Bounds from closed walks for the Hubbard model on a chain with four-rings and three sites per cell at n = 1

Spin-½ electrons move on an infinite one-dimensional lattice with sites A, B and C in each cell. Each cell's bonds, with the far end's cell offset in brackets, are of four types:
  α: A–C
  β: B–C
  γ: A–B(1), B–A(1)
  δ: B–B(1)
Coordination numbers are 3 for A, 5 for B, and 2 for C.

  H = −Σ_bonds t T_ij + Σ_sites U d_i,

with T_ij = Σ_σ (c†_iσ c_jσ + h.c.), n_i = n_i↑ + n_i↓ and d_i = n_i↑ n_i↓. Here t = 1 and U = 12. There is n = 1 electron per site, and e is the ground-state energy per site. What do closed walks prove about e and ⟨d⟩?

Bounds are rounded outwards (lower ones down, upper ones up). Gaps come from the printed bounds, as does the percentage after “at least”, which is rounded down.

The Langer–Mattis bound. The lattice is bipartite, so averaging over particle–hole conjugation makes every ⟨n_iσ⟩ = ½. Then b_iσ = (2n_i,−σ − 1)c_iσ has {b, b†} = 1 and ⟨{c, b†}⟩ = 0, so c and b obey Pauli's principle as two orbitals would. Since d = (c†b + b†c)/4 + n_σ/2, H is quadratic in them apart from U/4 per site, and a level ε of the hopping matrix gives the block [[ε, 1.5], [1.5, 0]] for each spin. Filling the negative levels gives
  e ≥ 3 − avg √(ε² + 9),
where avg is the mean over that matrix's spectrum. The Fermi sea in a staggered magnetic field ±Δ has ⟨d_i⟩ = ¼ − m_i², m_i being its staggered shift of ⟨n_i↑⟩. With |U|m² ≥ 2Δm − Δ²/|U|,
  e ≤ 3 + Δ²/12 − avg √(ε² + Δ²).

At wave number k the levels solve ε³ + (2 cos k)ε² − (4 + 2 cos 2k)ε + 2 cos k = 0. Let w count the walks of j steps to each site. Then Σw², averaged over the start, is M_2j = avg ε^2j.
  From A, by j:
    1: 1 on B(−1), C, B(1). Σw² = 3.
    2: 3 on A, B; 1 on A(−2), B(−2), C(−1), C(1), A(2), B(2). Σw² = 24.
    3: 9 on B(−1), B(1); 6 on C; 5 on A(−1), A(1); 2 on B(−3), C(−2), C(2), B(3); 1 on A(−3), A(3). Σw² = 266.
    4: 34 on B; 24 on A; 19 on B(−2), B(2); 14 on C(−1), C(1); 13 on A(−2), A(2); 3 on B(−4), C(−3), C(3), B(4); 2 on A(−4), A(4). Σw² = 3228.
    5: 104 on B(−1), B(1); 67 on A(−1), A(1); 58 on C; 40 on B(−3), B(3); 32 on C(−2), C(2); 25 on A(−3), A(3); 5 on B(−5), C(−4), C(4), B(5); 3 on A(−5), A(5). Σw² = 40590.
  From B, by j:
    1: 1 on A(−1), B(−1), C, A(1), B(1). Σw² = 5.
    2: 5 on B; 3 on A; 2 on B(−2), C(−1), C(1), B(2); 1 on A(−2), A(2). Σw² = 52.
    3: 13 on B(−1), B(1); 9 on A(−1), A(1); 8 on C; 3 on B(−3), C(−2), C(2), B(3); 2 on A(−3), A(3). Σw² = 608.
    4: 52 on B; 34 on A; 30 on B(−2), B(2); 22 on C(−1), C(1); 19 on A(−2), A(2); 5 on B(−4), C(−3), C(3), B(4); 3 on A(−4), A(4). Σw² = 7468.
    5: 157 on B(−1), B(1); 104 on A(−1), A(1); 86 on C; 62 on B(−3), B(3); 49 on C(−2), C(2); 40 on A(−3), A(3); 8 on B(−5), C(−4), C(4), B(5); 5 on A(−5), A(5). Σw² = 94322.
  From C, by j:
    1: 1 on A, B. Σw² = 2.
    2: 2 on B(−1), C, B(1); 1 on A(−1), A(1). Σw² = 14.
    3: 8 on B; 6 on A; 3 on B(−2), C(−1), C(1), B(2); 2 on A(−2), A(2). Σw² = 144.
    4: 22 on B(−1), B(1); 14 on A(−1), C, A(1); 5 on B(−3), C(−2), C(2), B(3); 3 on A(−3), A(3). Σw² = 1674.
    5: 86 on B; 58 on A; 49 on B(−2), B(2); 36 on C(−1), C(1); 32 on A(−2), A(2); 8 on B(−4), C(−3), C(3), B(4); 5 on A(−4), A(4). Σw² = 20508.
    6: 261 on B(−1), B(1); 171 on A(−1), A(1); 144 on C; 102 on B(−3), B(3); 81 on C(−2), C(2); 65 on A(−3), A(3); 13 on B(−5), C(−4), C(4), B(5); 8 on A(−5), A(5). Σw² = 258644.
Carried on to j = 6, this gives M_2 = (3 + 5 + 2)/3 = 10/3, M_4 = (24 + 52 + 14)/3 = 30, M_6 = (266 + 608 + 144)/3 = 1018/3, M_8 = (3228 + 7468 + 1674)/3 = 12370/3, M_10 = 155420/3 and M_12 = 664162.

In x = ε², the square root has negative even derivatives and positive odd ones. So Gauss's quadrature overestimates its mean, and Radau's, with an extra node at x = 0, underestimates it.
  One Gauss node, at M_2: e ≥ 3 − √(10/3 + 9) ≥ −0.5119.
  One Radau node, at M_4/M_2 = 9 with weight M_2²/M_4 = 10/27, and Δ = 5.7: 3 + 2.7075 − (17/27) × 5.7 − (10/27)√(9 + 32.49) gives e ≤ −0.2670.
More nodes are zeros of the orthogonal polynomials P_(j+1) = εP_j − a_j P_(j−1), with a_j = 10/3, 17/3, 312/85, 6083/2210, ≈4.0355, ≈3.5752. Numbers marked ≈ are rounded from exact fractions, which the later steps use. An equation with ≈ has rounded coefficients, and the nodes solve the exact one. Each sum is of weight × square root, and its bound is certified from unrounded values.
  Gauss, to M_6: 85x² − 1077x + 1040 = 0 at 1.05319 and 11.61740; 0.78416 × 3.17068 + 0.21584 × 4.54064 ≈ 3.46637, so e ≥ −0.4664.
  Radau, to M_8, Δ = 5.7: 130x² − 2005x + 4811 = 0 at 2.97233 and 12.45075; 0.42147 × 5.70000 + 0.40828 × 5.95503 + 0.17025 × 6.70379 ≈ 5.97502, so e ≤ −0.2675.
  Gauss, to M_10: x³ − 19.459x² + 88.139x − 49.375 ≈ 0 at 0.65048, 5.86415 and 12.94390; 0.67419 × 3.10652 + 0.18679 × 3.85541 + 0.13902 × 4.68443 ≈ 3.46577, so e ≥ −0.4658.
  Radau, to M_12, Δ = 5.7: x³ − 23.034x² + 143.28x − 181.69 ≈ 0 at 1.69680, 8.07221 and 13.26477; 0.30693 × 5.70000 + 0.44865 × 5.84695 + 0.12906 × 6.36885 + 0.11536 × 6.76423 ≈ 5.97502, so e ≤ −0.2675.
Walks of 16, 24 or 32 steps give −0.4658 ≤ e ≤ −0.2675, in <0.1 s. By Radau's rule the lower formula is at most −0.4657.

Anderson's bound instead spreads one cell of H − μN over equivalent terms of an operator h on the sites A0 B0 A1 B1 C1 B2, numbered from 1, and takes its lowest level over all particle numbers. Sites are named by position, so B1 is site B of cell 1. The best weights, at μ = 6, round to
  h = −T_35 − T_45 − 0.51 T_14 − 1.49(T_23 + T_36)/2 − (T_24 + T_46)/2 − 0.1 d_1 + 12.1 d_3 + 2.13(d_2 + d_6)/2 + 9.87 d_4 + 12 d_5 + 0.05 n_1 − 6.05 n_3 − 1.06(n_2 + n_6)/2 − 4.94 n_4 − 6 n_5.
With 0, 1, 2, … electrons the lowest levels are about 0.00, −7.38, −13.43, −17.85, −18.79, −19.216, −19.218, −19.216, −18.79, −17.84, −13.42, −7.37, 0.00. The proved minimum gives e ≥ [−19.2177 + 6 × 3]/3 = −0.4059.
Below, U varies, and the best bounds' gap is relative to |upper bound|.
U | Langer–Mattis | cluster | upper bound | gap
3 | −0.9673 | −0.9967 | −0.7870 | 23%
6 | −0.7211 | −0.6934 | −0.4893 | 42%
12 | −0.4658 | −0.4059 | −0.2675 | 52%
24 | −0.2627 | −0.2101 | −0.1374 | 53%
48 | −0.1368 | −0.1044 | −0.0692 | 51%
The cluster is better at U = 6, 12, 24 and 48. At large U the two formulas tend to −(20/3)/|U| and −(10/3)/|U|.

At U = 12, a matrix-product state of bond dimension 100 improves the upper bound to −0.3167, so at least 24% of the gap between the two 32-step bounds lies on the upper side. Thus −0.4059 ≤ e ≤ −0.3167. The lower bound comes from the cluster, as worked above. Since e is concave in U with slope ⟨d⟩, the chord to U = 24 gives ⟨d⟩ ≥ (−0.2101 + 0.3167)/12 ≥ 0.008, and that to U = 6 gives ⟨d⟩ ≤ (−0.3167 + 0.6934)/6 ≤ 0.063. Uncertified, the lower formula's slope is 0.029, and the best trial state has 0.024.